How much charge puts MgH¹²⁺'s 1sσ level at −78.125?

An electron in ℝ³ has H = −½Δ − λ(12/r_A + 1/r_B) in atomic units, with A and B fixed 0.08 apart. 1sσ is the lowest level with axial angular momentum 0. We enclose the coupling λ at which its energy is −78.125.

Bounds are rounded outwards (lower ones down, upper ones up), and the denominator ⟨P·WP⟩ is rounded down. Gaps come from the printed bounds.

Put ξ = (r_A+r_B)/0.08, η = (r_B−r_A)/0.08 and ψ = e^(−0.5ξ)P(ξ,η). Times 2r_Ar_B, the equation becomes LP = λWP, with W = 1.04ξ + 0.88η ≥ 0.16 and
LP = −(ξ²−1)(P_ξξ − P_ξ) − 2ξ(P_ξ − 0.5P) − (1−η²)(P_ηη − 0.25P) + 2ηP_η.
L is symmetric for the weight e^(−ξ), under which ξ and η are independent, with ⟨ξ⟩ = 2, ⟨ξ²⟩ = 5, ⟨η²⟩ = 1/3, ⟨η⁴⟩ = 1/5, ⟨η⁶⟩ = 1/7, ⟨η⁸⟩ = 1/9 and ⟨η¹⁰⟩ = 1/11.

λ is the lowest eigenvalue of this problem, and Temple's bound needs a floor ρ under the second. The values of 1/λ are the eigenvalues of the attraction relative to −½Δ + 78.125. For one charge Z they are (2/25)Z times 1 (once), 1/2, 1/3, …, from hydrogen's levels at m = 0. By Weyl's inequality, the sum's second is at most A's second plus B's first. So 1/λ₂ ≤ (24/25)(1/2) + (2/25)(1), and ρ = 25/14 will do. Adding the two top ones already gives λ ≥ 25/26.

L acts as
L(1) = 0.25 + ξ − 0.25η²,
L(η) = 2.25η + ξη − 0.25η³,
L(η²) = −2 + 6.25η² + ξη² − 0.25η⁴,
L(η³) = −6η + 12.25η³ + ξη³ − 0.25η⁵,
so P = 46 + 20η + 5η² + η³ has LP = 1.5 + 46ξ + 39η + 20ξη + 19.75η² + 5ξη² + 7.25η³ + ξη³ − 1.25η⁴ − 0.25η⁵ and WP = 47.84ξ + 40.48η + 20.8ξη + 17.6η² + 5.2ξη² + 4.4η³ + 1.04ξη³ + 0.88η⁴.
Then ⟨P·LP⟩/⟨P·WP⟩ ≈ 5510.403/5617.266, the mean, is between 0.98097 and 0.98098, so λ ≤ 0.98098. The residual f = LP − 0.98WP is
1.5 − 0.8832ξ − 0.6704η − 0.384ξη + 2.502η² − 0.096ξη² + 2.938η³ − 0.0192ξη³ − 2.1124η⁴ − 0.25η⁵.
Averaged over η, f² is about 4.208 − 3.773ξ + 0.8906ξ², and its exact coefficients give ⟨f²⟩ ≤ 1.12. The variance is at most ⟨f²/W⟩/⟨P·WP⟩, and W ≥ 0.16 puts that under 1.12/(0.16×5617.266) ≤ 0.00125. Temple's bound, mean − variance/(ρ − mean), is λ ≥ 0.98097 − 0.00125/(25/14 − 0.98098) ≥ 0.9794.

Goerisch's device recovers what W ≥ 0.16 wastes: for any polynomial w, ⟨f²/W⟩ ≤ 2⟨fw⟩ − ⟨Ww²⟩ + ⟨(f−Ww)²⟩/0.16. From 7.00 at w = 0, the best w of degrees (0,1) in ξ and η gives 6.16 (λ ≥ 0.97960), (1,2) gives 2.50 (λ ≥ 0.98041), (1,4) gives 1.76 (λ ≥ 0.98058), (2,6) gives 0.928 (λ ≥ 0.98076) and (4,8) gives 0.581 (λ ≥ 0.98084).

At w = 0, dropping any term but the 46 from 46 + 20η + 5η² + η³ leaves only λ ≤ 1.04 without 20η, [0.862, 0.984] without 5η² and [0.9762, 0.9811] without η³.

Lehmann's method maximizes Temple's bound over all P of given degrees in ξ and η, still with ρ = 25/14. The small w has the same degrees as P, and the large w, which the gap refers to, one more in ξ and two more in η. Each row raises whichever degree turns out to help more.
degrees | λ ≥ (small w) | λ ≥ (large w) | λ ≤ | gap/λ | time
(0,0) | none | 0.807 | 1.042 | 24% | 4 ms
(0,1) | 0.906 | 0.969 | 0.984 | 1.5% | 6 ms
(0,2) | 0.97770 | 0.98028 | 0.98101 | 0.074% | 5 ms
(0,3) | 0.97986 | 0.98065 | 0.98098 | 0.034% | 20 ms
(1,3) | 0.980694 | 0.980848 | 0.980929 | 0.0083% | 40 ms
(2,3) | 0.980851 | 0.980898 | 0.980925 | 0.0028% | 30 ms
(3,3) | 0.980892 | 0.980913 | 0.980924 | 0.0011% | 0.1 s
(4,3) | 0.9809042 | 0.9809179 | 0.9809237 | 0.00059% | 0.2 s
(4,4) | 0.9809170 | 0.9809206 | 0.9809235 | 0.00030% | 0.1 s

By scaling, charges 12 and 1 at the distance 0.08λ have the energy (−78.125)/λ². By the virial theorem, distance times energy falls as they part, so MgH¹²⁺ at 0.08 has 1sσ below (−78.125)/0.980924 ≤ −79.64.